Classical Heisenberg spins on the breathing pyrochlore lattice, with J₁, J₂, J₃ and J₅

The infinite breathing pyrochlore lattice has sites (0,0,0), (2,2,0), (2,0,2), (0,2,2), repeated with periods (5,5,0), (5,0,5) and (0,5,5), with metric R² = x² + y² + z². Each site has a classical unit vector S in three dimensions, and H = Σ J Sᵢ·Sⱼ, counting each pair once, with couplings labelled by symmetry class.

class | R² | example | pairs per site
1 | 8 | (0,0,0) to (2,2,0) | 3/2
2 | 18 | (−3,−3,0) to (0,0,0) | 3/2
3 | 38 | (0,0,0) to (5,−3,2) | 6
5 | 58 | (7,−3,0) to (0,0,0) | 3

Bound the ground-state energy per site, E₀, for (J₁, J₂, J₃, J₅) = (10, 1, −2, −2), (6, −2, −1, 1), (8, 6, 6, 3) and (−6, −3, 2, −2).

Decimal bounds are rounded outwards (lower ones down, upper ones up). Gaps come from the printed bounds.

The Luttinger–Tisza method relaxes |S| = 1 on every site to ⟨|S|²⟩ = 1 on average. The energy is then a quadratic form in Fourier modes, so E₀ ≥ min λ(k), where λ is the lowest eigenvalue of Λ = ½ Σ J e^(ik·r), summed over the separations r from one sublattice to another. Here k·r = ux + vy + wz, and the sublattices are those of (0,0,0), (0,2,2), (2,0,2) and (2,2,0). The nonzero upper entries are
Λ₁₂ = (1/2)J₁ e^(i(2v+2w)) + (1/2)J₂ e^(i(−3v−3w)) + (1/2)J₃(e^(i(5u+2v−3w)) + e^(i(5u−3v+2w)) + e^(i(−5u+2v−3w)) + e^(i(−5u−3v+2w))) + (1/2)J₅(e^(i(7v−3w)) + e^(i(−3v+7w)))
Λ₁₃ = (1/2)J₁ e^(i(2u+2w)) + (1/2)J₂ e^(i(−3u−3w)) + (1/2)J₃(e^(i(2u+5v−3w)) + e^(i(2u−5v−3w)) + e^(i(−3u+5v+2w)) + e^(i(−3u−5v+2w))) + (1/2)J₅(e^(i(7u−3w)) + e^(i(−3u+7w)))
Λ₁₄ = (1/2)J₁ e^(i(2u+2v)) + (1/2)J₂ e^(i(−3u−3v)) + (1/2)J₃(e^(i(2u−3v+5w)) + e^(i(2u−3v−5w)) + e^(i(−3u+2v+5w)) + e^(i(−3u+2v−5w))) + (1/2)J₅(e^(i(7u−3v)) + e^(i(−3u+7v)))
Λ₂₃ = (1/2)J₁ e^(i(2u−2v)) + (1/2)J₂ e^(i(−3u+3v)) + (1/2)J₃(e^(i(2u+3v+5w)) + e^(i(2u+3v−5w)) + e^(i(−3u−2v+5w)) + e^(i(−3u−2v−5w))) + (1/2)J₅(e^(i(7u+3v)) + e^(i(−3u−7v)))
Λ₂₄ = (1/2)J₁ e^(i(2u−2w)) + (1/2)J₂ e^(i(−3u+3w)) + (1/2)J₃(e^(i(2u+5v+3w)) + e^(i(2u−5v+3w)) + e^(i(−3u+5v−2w)) + e^(i(−3u−5v−2w))) + (1/2)J₅(e^(i(7u+3w)) + e^(i(−3u−7w)))
Λ₃₄ = (1/2)J₁ e^(i(2v−2w)) + (1/2)J₂ e^(i(−3v+3w)) + (1/2)J₃(e^(i(5u+2v+3w)) + e^(i(5u−3v−2w)) + e^(i(−5u+2v+3w)) + e^(i(−5u−3v−2w))) + (1/2)J₅(e^(i(7v+3w)) + e^(i(−3v−7w)))

Symmetric points of the zone, with some exact eigenvalues, are:
k₁ = (0°, 0°, 0°): (−J₁ − J₂ − 4J₃ − 2J₅)/2 (×3), (3J₁ + 3J₂ + 12J₃ + 6J₅)/2
k₂ = (36°, 0°, 0°): (3J₁ − J₂ − 4J₃ − 2J₅)/2, (4J₃ − J₁ − J₂ − 2J₅)/2 (×2), (3J₂ + 6J₅ − J₁ − 4J₃)/2
k₃ = (36°, 18°, 0°): (3J₁ − J₂ − 4J₃ − 2J₅)/2, (3J₂ + 2J₅ − J₁ − 4J₃)/2, (4J₃ − J₁ − J₂ − 2J₅)/2, (4J₃ + 2J₅ − J₁ − J₂)/2
k₄ = (18°, 18°, 18°): (2J₅ − J₁ − J₂)/2 (×2), and two more

For (10, 1, −2, −2), in terms of each class's mean C = ⟨Sᵢ·Sⱼ⟩, the energy per site is E = 15C₁ + (3/2)C₂ − 12C₃ − 6C₅ ≥ −69/2. A squared sum of the spins a, b, c, … of a cluster is never negative, and averaging it over the cluster's symmetry images constrains these means. Brackets give the classes of its pairs. Elaborate squares can do better than simple ones, but are listed only where they match the best bound from λ.
On the tetrahedron a (0,−3,−3), b (7,0,−3), c (7,−3,0), d (0,0,0) [ad, bc in class 2; ab, ac, bd, cd in 5], ⟨|a − b − c + d|²⟩ = 4 + 4C₂ − 8C₅, so L₁ = 1 + C₂ − 2C₅ ≥ 0.
On the regular tetrahedron a (0,0,0), b (2,2,0), c (2,0,2), d (0,2,2) [all pairs in class 1], ⟨|a + b + c + d|²⟩ = 4 + 12C₁, so L₂ = 1 + 3C₁ ≥ 0.
On the regular tetrahedron a (0,−3,−3), b (−3,0,−3), c (−3,−3,0), d (0,0,0) [all pairs in class 2], ⟨|a + b + c + d|²⟩ = 4 + 12C₂, so L₃ = 1 + 3C₂ ≥ 0.
On a (0,−3,−3), b (5,2,−3), c (0,0,0), d (2,2,0), e (5,−3,2), f (2,0,2) [cd, cf, df in 1; ac, bd, ef in 2; ad, af, bc, bf, ce, de in 3; ab, ae, be in a further class 4, with R² = 50], ⟨|c + d + f − a − b − e|²⟩ = 6 + 6C₁ − 6C₂ − 12C₃ + 6C₄, so 1 + C₁ − C₂ − 2C₃ + C₄ ≥ 0. On a (5,−5,0), b (7,−3,0), c (0,0,0), d (2,2,0), e (5,−3,2), f (2,0,2) [ab, ae, be, cd, cf, df in 1; ef in 2; af, bf, ce, de in 3; ac, bd in 4; ad, bc in 5], ⟨|a + b − c − d + e − f|²⟩ = 6 + 12C₁ − 2C₂ − 8C₃ − 4C₅ − 4C₄, so 3 + 6C₁ − C₂ − 4C₃ − 2C₅ − 2C₄ ≥ 0. Adding these two with weights 2 and 1 cancels C₄ and leaves L₄ = 5 + 8C₁ − 3C₂ − 8C₃ − 2C₅ ≥ 0. So E + 23/2 = (3/2)L₁ + L₂ + (3/2)L₃ + (3/2)L₄ ≥ 0.
In floating point, λ = −3/2, −15/2, −23/2, −15/2 at the symmetric points. The least found is −23/2, at k₃.
Coplanar spins at azimuth k·r + φ on the site at r (one φ for each sublattice), with k = (36°, 18°, 0°), φ = (0°, −126°, 108°, −18°), all at polar angle 90° (as whenever none is given), have C = (−1/3, −1/3, 1/3, 1/3) and E = −23/2. So E₀ = −23/2. Relative to the size of the upper bound, the gaps were 200% (bonds) and 0 (squares). The lower bound used only ⟨|S|²⟩ = 1, so it holds for every mode. The uniform mode has eigenvalue −3/2, so at magnetization M, E ≥ −23/2 + 10M², and a field h ≥ 20, which adds −hM, saturates the spins.

For (6, −2, −1, 1), E = 9C₁ − 3C₂ − 6C₃ + 3C₅ ≥ −21.
On the tetrahedron a (0,−3,−3), b (7,0,−3), c (5,−5,0), d (2,2,0) [ac, ad, bc, bd in 3; ab, cd in 5], ⟨|a + b + c + d|²⟩ = 4 + 8C₃ + 4C₅, so L₅ = 1 + 2C₃ + C₅ ≥ 0.
On a (0,−3,−3), b (7,−3,0), c (0,0,0), d (2,2,0), e (5,−3,2), f (2,0,2) [be, cd, cf, df in 1; ac, ef in 2; ad, af, bf, ce, de in 3; ae, bd in 4; ab, bc in 5], ⟨|c + d + f − a − b − e|²⟩ = 6 + 8C₁ − 4C₂ − 10C₃, so L₆ = 3 + 4C₁ − 2C₂ − 5C₃ ≥ 0.
On the sites of L₁, ⟨|a + b + c + d|²⟩ = 4 + 4C₂ + 8C₅, so L₇ = 1 + C₂ + 2C₅ ≥ 0. So E + 109/13 = (7/13)L₂ + (21/13)L₅ + (24/13)L₆ + (9/13)L₇ ≥ 0.
Here λ = −1, −5, −5, −7.7178 at the symmetric points. The least found is −7.7178, at k₄. A grid of N steps along each reciprocal period misses at most B(2π/N)²/8, where B sums bounds on Λ's second derivatives in those phases. With B = 414/25, the grids N = 8, 64, 8192 (refined only where needed, in interval arithmetic) each have the least λ = −7.717798, and so prove E₀ ≥ −9.0, −7.738, −7.7178, in 0.9 s. The eigenvector at (18°, 18°, 18°) would need |S|² = (2.23, 0.59, 0.59, 0.59) on the sublattices.
Collinear spins with k = (18°, 18°, 18°), φ = (0°, 108°, 108°, 108°) have C = (0, 1, 0, −1) and E = −6. Noncoplanar spins, optimized in the 32-site cell with periods (10,10,0), (10,0,10), (0,10,10) (directions not listed), have C = (−0.2765, 0.8648, 0, −0.8648) and E ≤ −7.6773. So −7.7178 ≤ E₀ ≤ −7.6773. The gaps were 174% (bonds), 9.2% (squares) and 0.53% (Luttinger–Tisza).

For (8, 6, 6, 3), E = 12C₁ + 9C₂ + 36C₃ + 9C₅ ≥ −66.
On the tetrahedron a (5,2,−3), b (7,−3,0), c (0,0,0), d (2,0,2) [cd in 1; ab, ac, ad, bd in 3; bc in 5], ⟨|a + b + c + d|²⟩ = 4 + 2C₁ + 8C₃ + 2C₅, so L₈ = 2 + C₁ + 4C₃ + C₅ ≥ 0. So E + 22 = L₂ + 3L₃ + 9L₈ ≥ 0.
Here λ = −22, −6, −6, −4 at the symmetric points. The least found is −22, at k₁.
Collinear spins with k = (0°, 0°, 0°), φ = (0°, 180°, 180°, 0°) have C = (−1/3, −1/3, −1/3, −1/3) and E = −22. So E₀ = −22. The gaps were 200% (bonds) and 0 (squares).

For (−6, −3, 2, −2), E = −9C₁ − (9/2)C₂ + 12C₃ − 6C₅ ≥ −63/2.
On the tetrahedron a (−3,−3,0), b (0,0,0), c (−5,−3,2), d (2,0,2) [ac, bd in 1; ab in 2; ad, bc in 3; cd in 5], ⟨|b + c − a − d|²⟩ = 4 − 4C₁ − 2C₂ + 4C₃ − 2C₅, so L₉ = 2 − 2C₁ − C₂ + 2C₃ − C₅ ≥ 0.
On a (−3,0,−3), b (−5,2,−3), c (−3,−3,0), d (0,0,0), e (−8,2,0), f (−5,5,0), g (−8,0,2), k (0,2,2), l (−3,5,2), m (−3,2,5) [ab, dk, eg, fl in 1; ac, ad, be, bf, cd, ef, kl, km, lm in 2; ae, af, ak, bc, bd, bg, bl, cg, ck, dl, dm, el, fg, fk, fm, gm in 3; ag, al, bk, ce, cm, df, em, gl in 4; am, bm, cf, cl, de, dg, ek, gk in a further class 6, with R² = 68], ⟨|b + c + d + f + g + k + m − a − e − l|²⟩ = 10 − 4C₁ − 6C₂ + 16C₃, so L₁₀ = 5 − 2C₁ − 3C₂ + 8C₃ ≥ 0. So E + 23/2 = L₁ + 4L₉ + (1/2)L₁₀ ≥ 0.
Here λ = −15/2, −23/2, −19/2, −9.0574 at the symmetric points. The least found is −23/2, at k₂.
Collinear spins with k = (0°, 0°, 36°), φ = (0°, 108°, 108°, 0°) have C = (−1/3, 1, −1/3, 1) and E = −23/2. So E₀ = −23/2. The gaps were 174% (bonds) and 0 (squares).